Barta bounds for the 3dδ level of ClLi¹⁹⁺ at R = 0.8

An electron in ℝ³ has H = −½Δ − 17/r_A − 3/r_B in atomic units, with A and B fixed 0.8 apart. With ξ = (r_A+r_B)/0.8 and η = (r_B−r_A)/0.8, 3dδ is ρ²e^(2iφ)f(ξ)g(η), in cylindrical ρ and φ, where f has no node and g has no node. We enclose its energy E without any integral.

Bounds are rounded outwards (lower ones down, upper ones up). Gaps come from the printed bounds.

The atomic ψ = ρ²e^(2iφ)exp(−(17/3)r_A) has Hψ/ψ = −289/18 − 3/r_B, which has no floor. With both cusps, ρ²e^(2iφ)exp(−(17/3)r_A − r_B) has Hψ/ψ = −149/9 − (17/3)cos θ, where AB subtends θ at the electron, so −200/9 ≤ E ≤ −98/9.

For E = −(25/8)p², 2r_Ar_B(H−E) acts on fg as the sum of
X = −(ξ²−1)∂² − 6ξ∂ + p²(ξ²−1) − 16ξ and Y = −(1−η²)∂² + 6η∂ + p²(1−η²) − 11.2η.
X's lowest eigenvalue α and Y's lowest β grow with p and cancel at 3dδ, so α + β ≥ 0 at some p proves E ≥ −(25/8)p². By Barta's inequality they lie within the ranges of Xf/f and Yg/g for positive trial functions.

From below, take p = 2.5, t = (ξ−1)/(ξ+1) in [0,1), and f = (ξ+1)^(0.2) e^(−2.5ξ)h(t). Then Xf/f has the term (5×3.2 − 16)ξ = 0, and the rest is −1.6 − 0.44t − [t(1−t)²h″ + (3 − 11.6t − 1.4t²)h′]/h. Put h = exp(∫v dt) with v = 0.04. That makes the rest
−1.72 + 0.0224t + 0.0592t² − 0.0016t³,
which runs from −1.7200 at t = 0 to −1.6400 at 1. So α ≥ −1.720.
Put g = exp(∫v dη) with v = 1.92 + 0.35η. Then Yg/g = 6.25 − 11.2η − 6.25η² − (1−η²)(4.0364 + 1.344η + 0.1225η²) + 6η(1.92 + 0.35η)
= 2.2136 − 1.024η − 0.2361η² + 1.344η³ + 0.1225η⁴,
whose turning and end values are 1.7800 at η = −1, 2.5093 at −0.46, 1.8138 at 0.55 and 2.4200 at 1. So β ≥ 1.780, α + β ≥ 0.06, and E ≥ −(25/8)(2.5)² ≥ −19.54. Here and below, coefficients are shown rounded, but each step and value uses the exact ones.

From above, take p = 2.475, and f = (ξ+1)^(0.23) e^(−2.475ξ)h(t). Then Xf/f has the term (4.95×3.23 − 16)ξ ≤ −0.0115, and the rest is −1.8285 − 0.5129t − [t(1−t)²h″ + (3 − 11.44t − 1.46t²)h′]/h. Put h = exp(∫v dt) with v = 0.04. That makes the rest
−1.9485 − 0.0569t + 0.0616t² − 0.0016t³,
whose turning and end values are −1.9485 at t = 0, −1.9618 at 0.47 and −1.9454 at 1. Adding the ξ term's −0.0115, α ≤ −1.956.
Put g = exp(∫v dη) with v = 2.05 + 0.14η. Then Yg/g = 6.1256 − 11.2η − 6.1256η² − (1−η²)(4.3425 + 0.574η + 0.0196η²) + 6η(2.05 + 0.14η)
= 1.7831 + 0.526η − 0.9627η² + 0.574η³ + 0.0196η⁴,
which runs from −0.2600 at η = −1 to 1.9400 at 1. So β ≤ 1.940, α + β ≤ −0.016, and E ≤ −(25/8)(2.475)² ≤ −19.14.

At p = 2.5, α's floor −1.720 becomes −2.04 without the coefficient 0.04. At p = 2.5, β's floor 1.780 becomes −9.10 without the coefficient 1.92 and −0.32 without the coefficient 0.35. Without (ξ+1)^(0.2), Xf/f would fall like −1ξ and give no bound.

Tuning p and the polynomials in the two exponents, of the listed degrees in t and η, gives these bounds on E. It starts from a fit to the finite-difference results below. The slack is how far the floors lie under α and β at the true p.
degrees | lower | upper | gap/(−E) | slack under α, β | time
0, 0 | −50.8 | −8.8 | 218% | 0.4, 13 | 3 ms
0, 1 | −22.3 | −18.9 | 18% | 0.4, 2 | 20 ms
1, 2 | −19.42 | −19.22 | 1.0% | 0.0006, 0.1 | 60 ms
1, 3 | −19.298 | −19.257 | 0.21% | 0.0006, 0.02 | 60 ms
2, 4 | −19.2745 | −19.2720 | 0.013% | 3×10⁻⁵, 0.001 | 60 ms
3, 6 | −19.272864 | −19.272845 | 9.9×10⁻⁵% | <10⁻⁶, 3×10⁻⁶ | 90 ms

Finite differences, uncertified, give E ≈ −19.2729 and α = −β ≈ −1.888. At degree 2, the best Yg/g touches its floor at −1.00 (weight 0.07) and 0.56 (weight 0.93), the weights being the Lagrange multipliers of the search for the highest floor. As a distribution these have ⟨η⟩ = 0.45 and ⟨η²⟩ = 0.36, against the true 0.48 and 0.31.